Random isotopes in a harmonic rock-salt lattice: the zero-point energy

Atoms of mass 1 (A) and 1/2 (B) on an infinite rock-salt lattice of A and B atoms move in three dimensions. A spring along the unit vector d costs ½K(d·(x_i − x_j))², with K = 2 to first neighbours (3 springs per atom) and K = 1 to second neighbours (6 springs per atom). Independently, with probability 1/3, each A atom has its mass multiplied by 1/4.
Bound the quantum ground-state energy per atom, e, with ħ = 1.

Bounds and ranges, including those in percent, are rounded outwards (lower ends down, upper ends up). Gaps and other percentages come from the printed bounds.

Let ξ = 1 or 4 be the factor on an A atom's inverse mass, so that ξ_k = ⟨ξᵏ⟩ = 2, 6, 22, 86. With D the force-constant matrix in mass-weighted coordinates, e = ½ tr √D per atom. This is 4.98161 to 4.98263 if every ξ = 1, and 7.04506 to 7.04650 if every ξ = 4. It is jointly concave in the ξ's and, as a trace norm, jointly convex in their square roots. By Jensen's inequality, the uniform crystal with ξ = 2 gives e ≤ 5.8339, and that with ξ = 16/9 = ⟨√ξ⟩² gives e ≥ 5.6663. With Φ the force constants, D has the spectrum of D′ = √Φ M⁻¹ √Φ, which is linear in the ξ's. Raising one ξ lowers D′^(−1/2), and with it the slope of e in any other, so e is also concave in the probability. Two pure domains thus give e ≥ 2/3 × 4.98161 + 1/3 × 7.04506 ≥ 5.6694.

At most μ₀ = 3 modes per atom can have ω > 0. The moments μ_k = tr Dᵏ per atom are sums over closed walks on the atoms. Staying has the matrix weight Σ K ddᵀ/m, and stepping along a spring −K ddᵀ/m. Using one A atom j times brings a factor ξ_j:
μ₁ = 24 + 12ξ₁ = 48
μ₂ = 408 + 48ξ₁ + 96ξ₂ + 6ξ₁² = 1104
μ₃ = 7320 + 1152ξ₁ + 576ξ₂ + 768ξ₃ + 144ξ₁ξ₂ + 3ξ₁³ = 31728
μ₄ = 137448 + 26112ξ₁ + 13056ξ₂ + 960ξ₁² + 6144ξ₃ + 384ξ₁ξ₂ + 6144ξ₄ + 1536ξ₁ξ₃ + 774ξ₂² + 132ξ₁²ξ₂ + (9/2)ξ₁⁴ = 1038696

Now 2e sums ω over the modes, and μ_k sums ω²ᵏ. By Hölder's inequality, e ≤ ½√(μ₀μ₁) ≤ 6.0000 and e ≥ ½√(μ₁³/μ₂) ≥ 5.0043. Polynomials that are nonnegative for ω ≥ 0 and have no odd power beyond ω, summed over the modes, do better:
(ω − 3)²(ω − 6)²(ω² + 18ω + 99) = ω⁶ − 108ω⁴ + 6075ω² − 26244ω + 32076 ≥ 0, so 52488e ≤ 32076μ₀ + 6075μ₁ − 108μ₂ + μ₃, or e ≤ 5.7218.
ω(ω − 4)²(ω − 6)²(31ω³ + 620ω² + 4444ω + 12000) = 31ω⁸ − 3368ω⁶ + 137968ω⁴ − 3200256ω² + 6912000ω ≥ 0, so 13824000e ≥ 3200256μ₁ − 137968μ₂ + 3368μ₃ − 31μ₄, or e ≥ 5.4944.

Such polynomials with n double roots need the moments up to μ_2n, and the best roots are Gauss nodes. The moments are exact, from an expansion in the fluctuations of ξ with the listed number of terms.
n | μ_2n/μ_(2n−1) | terms | e ≥ | e ≤ | gap/upper bound | seconds from n − 1 to n
2 | 32.7 | 11676 | 5.515 | 5.720 | 3.6% | 0.03
3 | 36.9 | 154020 | 5.619 | 5.684 | 1.1% | 0.5
4 | 38.7 | 1896912 | 5.6520 | 5.6768 | 0.44% | 5
The moments haven't caught up with the lower bound from uniform crystals, and 5.6694 ≤ e ≤ 5.6768.

The random mixture lies at most 0.14% above two pure domains. At other probabilities, with n = 3 or the domains for the lower bound:
probability | μ₁ | μ₂ | e ≥ | e ≤ | excess over domains
0.1 | 39.6 | 720.54 | 5.1879 (domains) | 5.1999 | at most 0.24%
0.25 | 45 | 966.375 | 5.4974 (domains) | 5.5108 | at most 0.25%
0.5 | 54 | 1381.5 | 6.0133 (domains) | 6.0282 | at most 0.25%
0.75 | 63 | 1803.375 | 6.5291 (domains) | 6.5430 | at most 0.22%
0.9 | 68.4 | 2059.74 | 6.8387 (domains) | 6.8504 | at most 0.18%